Blume–Capel model on the quartz net, with J₁, J₂, h and D

The infinite quartz net has sites (1,0,0), (0,1,1), (1,1,2), repeated with periods (2,0,0), (0,2,0) and (0,0,3), with metric R² = 2x² + 2xy + 2y² + z². Each site has a spin S = 0 or ±1, and H = Σ J SᵢSⱼ + Σ D Sᵢ² − Σ h Sᵢ, counting each pair once, with couplings labelled by symmetry class.

class | R² | example | pairs per site
1 | 3 | (1,0,0) to (0,1,1) | 2
2 | 6 | (1,0,0) to (1,1,2) | 2

Bound the ground-state energy per site, E₀, for (J₁, J₂, h, D) = (−10, 6, 3, −1), (20, 19, 35, 32) and (5, 2, 3, 4).

With spatial averages M = ⟨S⟩, Q = ⟨S²⟩ and C = ⟨SᵢSⱼ⟩, the energy per site is E = 2J₁C₁ + 2J₂C₂ − hM + DQ. An inequality that holds in every state of a small cluster can be averaged over all the cluster's symmetry images. That makes it a linear constraint on these moments in any configuration, periodic or not. Below, a, b, c, … are the values on a cluster's sites, in order, and brackets give the classes of their pairs. Each step adds a constraint that the last optimum violates, and minimizes E again. The steps were picked from a wider search, with the final certificate known.

For (−10, 6, 3, −1), E = −3M − Q − 20C₁ + 12C₂. Term by term, E ≥ −36 at the moments (M, Q, C₁, C₂) = (1, 1, 1, −1).
On the pair a (1,0,0), b (1,1,2) [in class 2], the integer N = a+b has ⟨N⟩ = 2M and ⟨N²⟩ = 2Q + 2C₂, so N(N−1) ≥ 0 gives L₁ = −M + Q + C₂ ≥ 0. It was −1 at the last optimum; now linear programming gives E ≥ −33 at (0, 1, 1, −1).
On the right triangle a (1,0,0), b (0,1,1), c (1,1,2) [ab, bc in class 1; ac in 2], (a−b+c)(a−b+c−1) ≥ 0 gives L₂ = −M + 3Q − 4C₁ + 2C₂ ≥ 0. It was −3; now E ≥ −20 at (−1, 1, 1/2, −1).
On the sites of L₂, (2a−b+2c)(2a−b+2c+1) ≥ 0 gives L₃ = 3M + 9Q − 8C₁ + 8C₂ ≥ 0. It was −6; now E ≥ −158/9 at (1/9, 1, 5/18, −8/9).
On the sites of L₁, −a − b + ab ≥ −1 in all 3² states, so L₄ = 1 − 2M + C₂ ≥ 0. It was −1/9; now E ≥ −228/13 at (1/13, 1, 4/13, −11/13).
On the sites of L₂, (2a−b+2c)(2a−b+2c−1) ≥ 0 gives L₅ = −3M + 9Q − 8C₁ + 8C₂ ≥ 0. It was −6/13; now E ≥ −35/2 at (0, 1, 3/8, −3/4).
On the sites of L₂, −ab + ac − bc ≥ −1 in all 3³ states, so L₆ = 1 − 2C₁ + C₂ ≥ 0. It was −1/2; now E ≥ −13 at (0, 1, 0, −1).
The certificate is E + 13 = (3/2)L₄ + 10L₆ + (1 − Q) + (1/2)(1 + C₂), in which no term is negative. From above, a search of periodic cells suggests S = −1 where z ≡ 0, 1 mod 4; otherwise S = +1 (12-site cell). Per cell SᵢSⱼ sums to 0 over 24 and −24 over 24 pairs, which matches the optimum, so E₀ = −13.
Relative to the ordering energy (a uniformly random configuration’s energy minus this one’s), −2/3 + 13 = 37/3, the gap went 186%, 162%, 57%, 37%, 37%, 36%, 0, and dropping one constraint reopens it to 8.1% (L₄) or 36% (L₆). For general couplings the multipliers are h/2 on L₄, −J₁ on L₆, −D on (1 − Q) and (2J₁ + 4J₂ − h)/2 on (1 + C₂). Varying h alone, the proof holds for 0 ≤ h ≤ 4. Above 4 the structure is beaten by S = +1 everywhere, with moments (1, 1, 1, 1).

For (20, 19, 35, 32), E = −35M + 32Q + 40C₁ + 38C₂. With L₁ to L₆, E ≥ −46 at (0, 1, −1, −1).
On the sites of L₂, (a+b+c)(a+b+c−1) ≥ 0 gives L₇ = −3M + 3Q + 4C₁ + 2C₂ ≥ 0. It was −3; now E ≥ −16 at (0, 1, −1/4, −1).
On the sites of L₂, (2a+b+2c)(2a+b+2c−1) ≥ 0 gives L₈ = −5M + 9Q + 8C₁ + 8C₂ ≥ 0. It was −1; now E ≥ −113/9 at (1/9, 1, −5/18, −7/9).
On the sites of L₂, a² + c² + ab + 2ac + bc ≥ 0 in all 3³ states, so L₉ = Q + C₁ + C₂ ≥ 0. It was −1/18; now E ≥ −81/7 at (1/7, 1, −2/7, −5/7).
On a (1,1,−1), b (1,0,0), c (0,1,1), d (1,1,2), e (1,0,3), add these lines, whose means follow the arrows:
  −(b + d) − 2(a + e) − 5c → −11M
  5c² + b² + d² → 7Q
  4(bc + cd) + 2(ab + de) → 12C₁
  4(ac + ce) + 2bd → 10C₂
Over 3⁵ states the least sum is −4, so L₁₀ = 4 − 11M + 7Q + 12C₁ + 10C₂ ≥ 0. It was −8/7; now E ≥ −67/7 at (1/7, 5/7, −1/7, −4/7).
The certificate is E + 67/7 = (36/7)L₁ + (33/28)L₇ + (46/7)L₉ + (67/28)L₁₀. Take S = −1 where z ≡ 0, 3 mod 7; S = 0 for 4, 6; otherwise S = +1 (21-site cell). Per cell SᵢSⱼ sums to −6 over 42 and −24 over 42 pairs, which matches the optimum, so E₀ = −67/7.
Relative to the ordering energy, 64/3 + 67/7 = 649/21, the gap went 118%, 21%, 9.7%, 6.5%, 0, and dropping one constraint reopens it to 0.90% (L₁), 0.90% (L₉) or 6.5% (L₁₀). Dropping just L₇ costs nothing. The simpler choice of S = −1 where z ≡ 0, 1 mod 4; otherwise S = +1 (12-site cell) has moments (0, 1, 0, −1), so the certificate's nonzero terms are L₇ = 1 and L₁₀ = 1, and it lies (33/28)·1 + (67/28)·1 = 25/7 above the lower bound.

For (5, 2, 3, 4), E = −3M + 4Q + 10C₁ + 4C₂. With L₁ to L₁₀, E ≥ −5 at (−1/3, 1, −1, 0).
On the sites of L₂, a² + 2b² + c² + 3ab + 2ac + 3bc ≥ 0 in all 3³ states, so L₁₁ = 2Q + 3C₁ + C₂ ≥ 0. It was −1; now E ≥ −3 at (1/3, 1, −1, 1).
On (1,0,0), (0,1,1) [in class 1], (a+b)(a+b−1) ≥ 0 gives L₁₂ = −M + Q + C₁ ≥ 0. It was −1/3, but (1/5, 1, −4/5, 2/5) still reaches −3.
On the sites of L₂, ab + ac + bc ≥ −1 in all 3³ states, so L₁₃ = 1 + 2C₁ + C₂ ≥ 0. It was −1/5; now E ≥ −5/2 at (1/6, 5/6, −2/3, 1/3).
On a (1,1,−1), b (1,0,0), c (1,2,0), d (0,1,1), e (2,1,1), f (1,1,2), g (1,0,3), k (1,2,3), l (0,1,4), m (2,1,4), o (1,1,5), add:
  −2(a + b + c + d + e + g + k + l + m + o) − 4f → −24M
  4f² + 2(b² + c² + d² + e² + g² + k² + l² + m²) → 20Q
  4(bd + ce + df + ef + fg + fk + gl + km) + 2(ab + ac + lo + mo) → 40C₁
  2(bf + cf + fl + fm) + ad + ae + dg + ek + go + ko → 14C₂
Over 3¹¹ states the least sum is −6, so L₁₄ = 3 − 12M + 10Q + 20C₁ + 7C₂ ≥ 0. It was −5/3; now E ≥ −15/7 at (1/21, 5/7, −3/7, −1/7).
The certificate is E + 15/7 = (1/7)L₇ + (5/7)L₁₁ + (3/2)L₁₃ + (3/14)L₁₄. Take S = −1 where z ≡ 0 mod 3; S = +1 for 1; otherwise S = 0 (3-site cell). Per cell SᵢSⱼ sums to −2 over 6 and −2 over 6 pairs, and the moments are (0, 2/3, −1/3, −1/3), so −15/7 ≤ E₀ ≤ −2. The gap, (3/14)·(2/3) = 1/7, comes from L₁₄ = 2/3. The search did not close it.
Relative to the ordering energy, 8/3 + 2 = 14/3, the gap went 64%, 21%, 21%, 11%, 3.1%, and dropping one constraint widens it to 3.6% (L₇), 21% (L₁₁), 19% (L₁₃) or 11% (L₁₄).

The searches whose results were kept took 0.7 s.